Heisenberg ring of five spins with a staggered mode

With Pauli matrices X, Y, Z, and no cut-off on the quanta, whose energy is the unit,
H = h + a†a + gV(a + a†), g = 0.2,
h = 0.5(X₁X₂ + Y₁Y₂ + Z₁Z₂ + X₁X₅ + Y₁Y₅ + Z₁Z₅ + X₂X₃ + Y₂Y₃ + Z₂Z₃ + X₃X₄ + Y₃Y₄ + Z₃Z₄ + X₄X₅ + Y₄Y₅ + Z₄Z₅),
V = Z₁ − Z₂ + Z₃ + Z₄ − Z₅.
Enclose the lowest energy E.

Bounds are rounded outwards (lower ones down, upper ones up). Gaps come from the printed numbers.

h has the lowest level −3.736. With |A|² = A†A, dropping |a + gV|² leaves h − 0.04V² ≥ −4.212, where
V² = 5 − 2(Z₁Z₂ − Z₁Z₃ − Z₁Z₄ + Z₁Z₅ + Z₂Z₃ + Z₂Z₄ − Z₂Z₅ − Z₃Z₄ + Z₃Z₅ + Z₄Z₅).
The bound ignores the commutators
C = [h, V] = 2i(X₁Y₂ − Y₁X₂ + X₁Y₅ − Y₁X₅ − X₂Y₃ + Y₂X₃ + X₄Y₅ − Y₄X₅),
D = [V, C] = −8(X₁X₂ + Y₁Y₂ + X₁X₅ + Y₁Y₅ + X₂X₃ + Y₂Y₃ + X₄X₅ + Y₄Y₅),
C†C = 32 − 8(Z₁Z₂ − X₁X₃ − Y₁Y₃ − X₁X₄ − Y₁Y₄ + Z₁Z₅ + Z₂Z₃ − X₂X₅ − Y₂Y₅ + Z₄Z₅) − 8(X₁X₂Y₃Y₅ − X₁Y₂X₃Y₅ − Y₁X₂Y₃X₅ + Y₁Y₂X₃X₅ − X₁Y₂X₄Y₅ + X₁Y₂Y₄X₅ + Y₁X₂X₄Y₅ − Y₁X₂Y₄X₅ + X₂Y₃X₄Y₅ − X₂Y₃Y₄X₅ − Y₂X₃X₄Y₅ + Y₂X₃Y₄X₅).

Eigenstates have ⟨[H, Va]⟩ = ⟨(C − V)a − gV²⟩ = 0. Adding cg times this and its adjoint turns the square into |a + g(1 − c)V − gcC|², and leaves h − g²[(1 + c²)V² − c(1 − c)D + c²C†C]. Its lowest level, a lower bound on E for any c, is at least −4.148 at c = 0.05, −4.106 at 0.1, −4.086 at 0.15, −4.089 at 0.2 and −4.115 at 0.25 (near the best of eleven values tried, 10 ms in all). For c = 0.15 the operator is
h − 0.0409V² + 0.0051D − 0.0009C†C = −0.2333 + 0.4592(X₁X₂ + Y₁Y₂ + X₁X₅ + Y₁Y₅ + X₂X₃ + Y₂Y₃ + X₄X₅ + Y₄Y₅) + 0.589(Z₁Z₂ + Z₁Z₅ + Z₂Z₃ + Z₄Z₅) − 0.0072(X₁X₃ + Y₁Y₃ + X₁X₄ + Y₁Y₄ + X₂X₅ + Y₂Y₅) − 0.0818(Z₁Z₃ + Z₁Z₄ − Z₂Z₄ + Z₂Z₅ − Z₃Z₅) + 0.5(X₃X₄ + Y₃Y₄) + 0.4182Z₃Z₄ + 0.0072(X₁X₂Y₃Y₅ − X₁Y₂X₃Y₅ − Y₁X₂Y₃X₅ + Y₁Y₂X₃X₅ − X₁Y₂X₄Y₅ + X₁Y₂Y₄X₅ + Y₁X₂X₄Y₅ − Y₁X₂Y₄X₅ + X₂Y₃X₄Y₅ − X₂Y₃Y₄X₅ − Y₂X₃X₄Y₅ + Y₂X₃Y₄X₅).

The adiabatic bound works with the coordinate q = (a + a†)/2 instead. The zero-point energy of an oscillator of frequency κ gives a†a ≥ (1 − κ²)q² − (1 − κ)/2, and what is left can be minimized at each q. The lowest level of h + 0.4qV is concave in q, so it lies above its chords, and its slope is at most 2 in size. At q = 0, ±0.2, …, ±1.2 it is at least −3.737, −3.906, −4.103, −4.327, −4.574, −4.842, −5.128. With κ = 0.45 the worst piece is −3.502 − 1.34q + 0.7975q² − 0.275, at q ≈ 0.840, so E ≥ −4.340. A finer and wider grid gives −4.338 at κ = 0.4, and a coherent state at q = 0.6 gives E ≤ −3.966.

Ritz gives −3.940 with 1 quantum, −4.004 with 2, −4.02661 with 4 and −4.0274371 with 8. From below, E ≥ x if every 32×32 pivot Fₙ = h + n − x − (n + 1)g²VFₙ₊₁⁻¹V is positive, where a completed square shows Fₙ ≥ n/2 for large n. With that and Ritz at 17 quanta, E is in [−4.0274374, −4.0274373] (50 ms). Relative to the shift from h's level (≈ 0.291) the gaps are 63% (square), 20% (commutator) and 107% (adiabatic).

uncertified means | h | V² | D | C†C
lowest level at c = 0 | −3.67 | 13.52 | 37.69 | 57.60
at c = 0.15 | −3.65 | 13.87 | 36.92 | 58.37
Ritz state, with ⟨a†a⟩ ≈ 0.34 | −3.60 | 13.91 | 35.78 | 61.81

As g varies, with the lower bounds on the left:
g | square | commutator (c) | adiabatic (κ) | E | coherent state
0.05 | −3.763 | −3.754 (0.2) | −3.842 (0.9) | [−3.750, −3.749] | −3.745
0.1 | −3.844 | −3.810 (0.2) | −3.969 (0.75) | [−3.795, −3.794] | −3.776
0.15 | −3.988 | −3.914 (0.15) | −4.127 (0.6) | [−3.880, −3.879] | −3.841
0.2 | −4.212 | −4.086 (0.15) | −4.338 (0.4) | [−4.028, −4.027] | −3.966
0.3 | −4.988 | −4.780 (0.15) | −5.093 (0.15) | [−4.691, −4.690] | −4.630
0.4 | −6.344 | −6.143 (0.1) | −6.530 (0.05) | [−6.073, −6.072] | −6.044